Cutting a C₂₂H₁₆ hydrocarbon with four hexagons into fragments: lower bounds in the Hubbard model

The molecule is C₂₂H₁₆, with the SMILES C=Cc1ccc2ccc3cccc(-c4ccccc4)c3c2c1. Its 22 carbons, numbered in that order, have one π orbital each, and the 25 bonds are 1–2–…–19, 20–21–22, 3–22, 6–21, 9–20, 13–20 and 14–19. The Hamiltonian is H = −t Σ hᵢⱼ + U Σ nᵢ↑nᵢ↓, where hᵢⱼ = Σσ (c†ᵢσ cⱼσ + h.c.) hops along a bond. Here t = 1 and U = 8, so energies are in units of t.

We bound E₀, the lowest energy of this finite lattice model with 22 π electrons, using interacting pieces of at most six atoms.

Bounds are rounded outwards (lower ones down, upper ones up). Gaps and percentages come from the printed numbers.

From above, the best determinant found, which breaks spin symmetry with |n↑ − n↓| up to 0.97, gives −6.117 and a matrix-product state of bond dimension 300 gives E₀ ≤ −7.978, with a hopping energy of −15.3. For a lower bound, put xᵢ = nᵢ − 1 and qᵢ = xᵢ²/2. Since Σxᵢ = 0, the on-site terms equal 8Σqᵢ. If H is cut into pieces, E₀ is at least the sum of their lowest eigenvalues, each taken over all electron numbers N and spins S (Anderson's bound).

Start with the bonds. Each term is shared equally among those of the 25 pieces that contain it. Like pieces share a row.

piece | how many | N, S | energy ≥
−h₁₂ + 8q₁ + 4q₂ | 1 | 2, 0 | −0.60556
−h₂₃ + 4q₂ + (8/3)q₃ | 11 | 2, 0 | −0.93675
−h₄₅ + 4(q₄ + q₅) | 8 | 2, 0 | −0.82843
−h₆,₂₁ + (8/3)(q₆ + q₂₁) | 5 | 2, 0 | −1.07037

So E₀ ≥ −0.60556 − 11×0.93675 − 8×0.82843 − 5×1.07037 = −22.88910. The pieces' ground states disagree: ⟨q₂⟩ is 0.042 in {1, 2} but 0.090 in {2, 3} (the symmetry-averaged trial state has 0.037). Moving a little of a term to the piece where it contributes the higher energy raises the sum.

The next table tunes the shares, then adds a free-electron piece that spans the whole graph (its minimum is −Σ|one-electron levels|), and then lets overlapping pieces trade terms Sᵢ·Sⱼ, xᵢxⱼ and longer hops that cancel in the sum. A piece that lies inside a larger one is dropped. A linking piece is a bond that those rings miss, with its neighbours if that makes at most six.

pieces | how many | atoms in each | equal | tuned | free piece | trades | gap/hopping energy | seconds
bonds | 25 | 2 | −22.89 | −22.61 | −20.39 | −20.39 | 81% | 1.9
stars (an atom and its neighbours) | 21 | 3–4 | −12.82 | −10.09 | −10.09 | −9.96 | 13% | 3.3
connected triples | 35 | 3 | −14.25 | −11.84 | −11.84 | −11.79 | 25% | 5.1
hexagons with linking pieces | 6 | 5–6 | −10.70 | −9.78 | −9.78 | −9.68 | 11% | 14
connected sets of four | 57 | 4 | −13.68 | −9.67 | −9.67 | −9.34 | 8.9% | 57
bonds with all their neighbours | 24 | 4–6 | −12.20 | −9.20 | −9.20 | −8.94 | 6.3% | 56

For the bonds with all their neighbours, the three steps remove 71%, 0% and 6% of the equal shares' gap. The connected sets of four end above the hexagons with linking pieces, although the latter have up to six atoms.

Here is a whole certificate on the hexagons with linking pieces, with the shares from the column “tuned” rounded. A piece's slack is its mean in the trial state less its bound.

piece | copies | N, S | energy ≥ | slack
−(h₁₂ + h₂₃) − 0.5h₃₄ − 0.4h₃,₂₂ + 8(q₁ + q₂) + 7.1q₃ + q₄ − 0.1q₂₂ | 1 | 4, 0 or 6, 0 | −1.036 | 0.091
−0.5h₃₄ − 0.6h₃,₂₂ − (h₄₅ + h₅₆ + h₂₁,₂₂) − 0.4h₆,₂₁ + 0.9q₃ + 7q₄ + 8q₅ + 3.9q₆ + 3.1q₂₁ + 8.1q₂₂ | 1 | 6, 0 | −1.892 | 0.378
−(h₆₇ + h₇₈ + h₈₉ + h₂₀,₂₁) − 0.6h₆,₂₁ − 0.7h₉,₂₀ + 4.1q₆ + 8(q₇ + q₈) + 4.4q₉ + 5.5q₂₀ + 4.9q₂₁ | 1 | 6, 0 | −2.284 | 0.779
−(h₉,₁₀ + h₁₀,₁₁ + h₁₁,₁₂) − 0.3h₉,₂₀ − 0.5h₁₂,₁₃ + 3.6q₉ + 8(q₁₀ + q₁₁) + 8.1q₁₂ − 0.2q₁₃ + 0.5q₂₀ | 1 | 5, 1/2 or 7, 1/2 | −1.475 | 0.207
−0.5(h₁₂,₁₃ + h₁₄,₁₅ + h₁₄,₁₉) − (h₁₃,₁₄ + h₁₃,₂₀) − 0.1q₁₂ + 8.2(q₁₃ + q₁₄) + 0.5(q₁₅ + q₁₉) + 2q₂₀ | 1 | 5, 1/2 or 7, 1/2 | −1.393 | 0.380
−0.5(h₁₄,₁₅ + h₁₄,₁₉) − (h₁₅,₁₆ + h₁₆,₁₇ + h₁₇,₁₈ + h₁₈,₁₉) − 0.2q₁₄ + 7.5(q₁₅ + q₁₉) + 8(q₁₆ + q₁₇ + q₁₈) | 1 | 6, 0 | −1.773 | 0.038

So E₀ ≥ −1.036 − 1.892 − 2.284 − 1.475 − 1.393 − 1.773 = −9.853. The slacks add up to 1.873, which is this certificate's gap up to rounding, and 42% of that lies in the piece on {6, 7, 8, 9, 20, 21}. The best entry in the table of all the cuts gives −8.94 ≤ E₀ ≤ −7.978.